Relaxation rate of a facilitated spin chain with a softened constraint

In equilibrium the sites of an infinite chain independently hold 0 or 1, with probabilities 1/4 and 3/4. Site i is redrawn at rate 1 if at least one of the sets {i − 2, i − 1}, {i − 2, i + 1}, {i − 1, i + 2} and {i + 1, i + 2} holds only 1's, and at rate 1/10 otherwise. Bound the generator's gap Δ.

All bounds are rounded outwards (lower ones down, upper ones up). The percentage width comes from the printed bounds, as does the percentage after “at least”, which is rounded down.

Minus the generator is H = Σhᵢ, where hᵢ = g(1 − average over site i), and the rate g depends on the context, which is written with a dot for that site. Comparison with independent sites gives Δ ≥ 1/10.

On 2 free sites (in parentheses) between fixed ones, the nonzero blocks of H are
00(00,01,10,11)00: [[6,−3,−3,0], [−1,4,0,−3], [−1,0,4,−3], [0,−1,−1,2]]/40, eigenvalues 0, 1/10 (×2), 1/5
00(00,01,10,11)01 (and 5 more with this spectrum): [[6,−3,−3,0], [−1,4,0,−3], [−1,0,31,−30], [0,−1,−10,11]]/40, characteristic polynomial x(10x − 1)(400x² − 480x + 71), eigenvalues 0, 1/10, (12 − √73)/20, (12 + √73)/20
00(00,01,10,11)11 (and 3 more with this spectrum): [[33,−30,−3,0], [−10,40,0,−30], [−1,0,31,−30], [0,−10,−10,20]]/40, characteristic polynomial x(x − 1)(40x² − 84x + 35), eigenvalues 0, (21 − √91)/20, 1, (21 + √91)/20
01(00,01,10,11)10 (and 3 more with this spectrum): [[6,−3,−3,0], [−1,4,0,−3], [−1,0,4,−3], [0,−1,−1,2]]/4, eigenvalues 0, 1 (×2), 2
10(00,01,10,11)01: [[6,−3,−3,0], [−1,31,0,−30], [−1,0,31,−30], [0,−10,−10,20]]/40, characteristic polynomial x(40x − 31)(40x² − 57x + 8), eigenvalues 0, (57 − √1969)/80, 31/40, (57 + √1969)/80

On 3 free sites, the slowest blocks of H are
00(000,001,010,011,100,101,110,111)00: [[9,−3,−3,0,−3,0,0,0], [−1,7,0,−3,0,−3,0,0], [−1,0,7,−3,0,0,−3,0], [0,−1,−1,32,0,0,0,−30], [−1,0,0,0,7,−3,−3,0], [0,−1,0,0,−1,5,0,−3], [0,0,−1,0,−1,0,32,−30], [0,0,0,−10,0,−1,−10,21]]/40, characteristic polynomial x(10x − 1)(5x − 1)(1600x² − 1560x + 221)(16000x³ − 27600x² + 9590x − 861), eigenvalues 0, 1/10, 0.146, (39 − 7√13)/80, 1/5, …
00(000,001,010,011,100,101,110,111)01 (and 1 more with this spectrum): [[9,−3,−3,0,−3,0,0,0], [−1,7,0,−3,0,−3,0,0], [−1,0,34,−30,0,0,−3,0], [0,−1,−10,41,0,0,0,−30], [−1,0,0,0,7,−3,−3,0], [0,−1,0,0,−1,5,0,−3], [0,0,−1,0,−1,0,32,−30], [0,0,0,−10,0,−1,−10,21]]/40, characteristic polynomial x(10x − 1)(400x² − 480x + 71)(25600x⁴ − 66560x³ + 49664x² − 13216x + 1119), eigenvalues 0, 1/10, 0.171, (12 − √73)/20, 0.273, …

A short certificate, checked exactly, is M = 0.5{h₁,h₂} + 0.5{h₂,h₃} + {h₁,h₃} + ΣᵢΣ_P aᵢ(P) g(P) Pᵢ ≥ 0, where h = Σg(P) P, with one projector P for each context:
context | g | a₁, a₂, a₃ | g − Σa
00·00, 01·00 | 1/10 | −0.05, 0, −0.03 | 0.18
00·01 | 1/10 | 0.05, −0.08, −0.05 | 0.18
00·10 | 1/10 | −0.03, −0.01, −0.04 | 0.18
00·11 | 1 | 0.56, 0.15, 0.11 | 0.18
01·01 | 1 | 0.6, −0.07, 0.29 | 0.18
01·10 | 1/10 | −0.05, 0.02, −0.05 | 0.18
01·11 | 1 | 0.44, 0.08, 0.3 | 0.18
10·00 | 1/10 | −0.05, −0.08, 0.05 | 0.18
10·01 | 1/10 | 0, −0.1, 0.02 | 0.18
10·10 | 1 | 0.3, −0.07, 0.59 | 0.18
10·11 | 1 | 0.4, 0.4, 0.02 | 0.18
11·00 | 1 | 0.11, 0.15, 0.56 | 0.18
11·01 | 1 | 0.05, 0.35, 0.42 | 0.18
11·10 | 1 | 0.3, 0.08, 0.44 | 0.18
11·11 | 1 | 0.45, −0.05, 0.42 | 0.18
The anticommutators have total weight 1 at each distance up to 2, as in H², and farther terms commute and have products ≥ 0. So the translates of M add up to at most H² − 0.18H, and Δ ≥ 0.18.

Upper bounds. A test function Σₓe^(ikx)uₓ gives Δ ≤ f/S, its Dirichlet form over its variance, per site. Below, [w] is 1 where the string w occurs and 0 elsewhere. For u = [000] at k = 0, f sums probability × rate × |change|² over one direction of each move that contributes: 00(1→0)00 3/1024 × 1/40 × 9; 00(1→0)01 9/1024 × 1/40 × 4; 00(1→0)10 9/1024 × 1/40 × 1; 00(1→0)11 27/1024 × 1/4 × 1; 10(1→0)00 9/1024 × 1/40 × 4; 10(1→0)01 27/1024 × 1/40 × 1; 01(1→0)00 9/1024 × 1/40 × 1; 11(1→0)00 27/1024 × 1/4 × 1. S is the Fourier sum of the covariances at all distances, and both come from unrounded values. The best few distinct bounds from each length of string, with k the best multiple of π/2 or π/3 for each u:
u | mean | covariance at distance 0, 1, … | k | S | f | Δ ≤
[0] | 1/4 | 3/16 | 0 | 3/16 | 0.1671 | 0.892
[00] | 1/16 | 15/256, 3/256 | 0 | 21/256 | 291/4096 | 97/112
[11] | 9/16 | 63/256, 27/256 | 0 | 117/256 | 0.465 | 1.02
[000] | 1/64 | 63/4096, 15/4096, 3/4096 | 0 | 99/4096 | 171/10240 | 38/55
[101] | 9/64 | 495/4096, −81/4096, 27/4096 | π | 711/4096 | 6363/40960 | 707/790
[0000] | 1/256 | 255/65536, 63/65536, 15/65536, 3/65536 | 0 | 417/65536 | 1527/327680 | 509/695
[00000] | 1/1024 | 0.000976, 0.000243, 0.0000601, 0.0000143, … | 0 | 0.00162 | 0.00129 | 0.797
[000000] | 1/4096 | 0.000244, 0.0000610, 0.0000152, 3.76×10⁻⁶, … | 0 | 0.0004061 | 0.0003522 | 0.868
Optimizing u on 2, 3, 7, 9 sites (2, 4, 64, 256 parameters, 0.4 s) gives Δ ≤ 0.816, 0.626, 0.512, 0.505 at k = 0.

Lower bounds. Let εₘ be the least nonzero level of m consecutive terms with the worst fixed boundary. Terms more than 2 apart commute, so their products are ≥ 0, and ‖h‖ ≤ 1. Squaring the block and adding its translates, as Knabe did, then gives Δ ≥ (mεₘ − 2²)/(m − 2), which no length below makes positive. More flexibly, a semidefinite program makes Σᵢⱼhᵢhⱼ/(m − |i − j|) − γΣhᵢ/m + Y⊗1 − 1⊗Y ≥ 0 on the block, where Y acts on the excited states of m − 1 terms, within each class of strings that they connect. Over all translates Y cancels and only distant products are missing, so H² ≥ γH and Δ ≥ γ.
m | largest matrix | εₘ ≥ | that boundary | unknowns in Y | γ | seconds
3 | 8 | 1/10 | 00…00 | 96 | 0.205 | 0.07
4 | 16 | 0.1554 | 00…00 | 448 | 0.210 | 0.1
5 | 32 | 0.1573 | 00…00 | 1920 | 0.346 | 2
6 | 64 | 0.2155 | 00…00 | 7936 | 0.352 | 62
7 | 128 | 0.2193 | 00…00 | – | not run | 0.08
8 | 256 | 0.2736 | 00…00 | – | not run | 0.4

What mattered at m = 5. Each version of that inequality is limited by a worst block state (uncertified), whose products at distance 0, 1, … add up to about the best γ, in units of its energy. With Y = 0 it has <1, 50, <1, 50, <1% of its energy on successive terms, whereas Y forces equal shares.
version | % of its energy in the leading contexts | products by distance | γ
Y = 0 | 01·10: 52, 00·10: 18, 01·00: 18, 00·00: 7, the rest: 5 | 0.138, −0.007, 0.049, 0.001, 0.0003 | 0.180
no products beyond distance 2 | 01·10: 47, 00·10: 18, 01·00: 18, 00·00: 8, the rest: 9 | 0.166, −0.008, 0.051 | 0.208
full | 01·10: 38, 00·10: 17, 01·00: 17, 00·00: 10, the rest: 18 | 0.237, −0.026, 0.007, 0.008, 0.121 | 0.346

So 0.352 ≤ Δ ≤ 0.505, a width of 30% of the upper bound. The level ε₈ ≤ 0.2737, with 11.9, 12.5, 12.5, 13.1, 13.1, 12.5, 12.5, 11.9% of its energy on successive terms, lies at least 22% below Δ: the ends put it inside the bulk gap.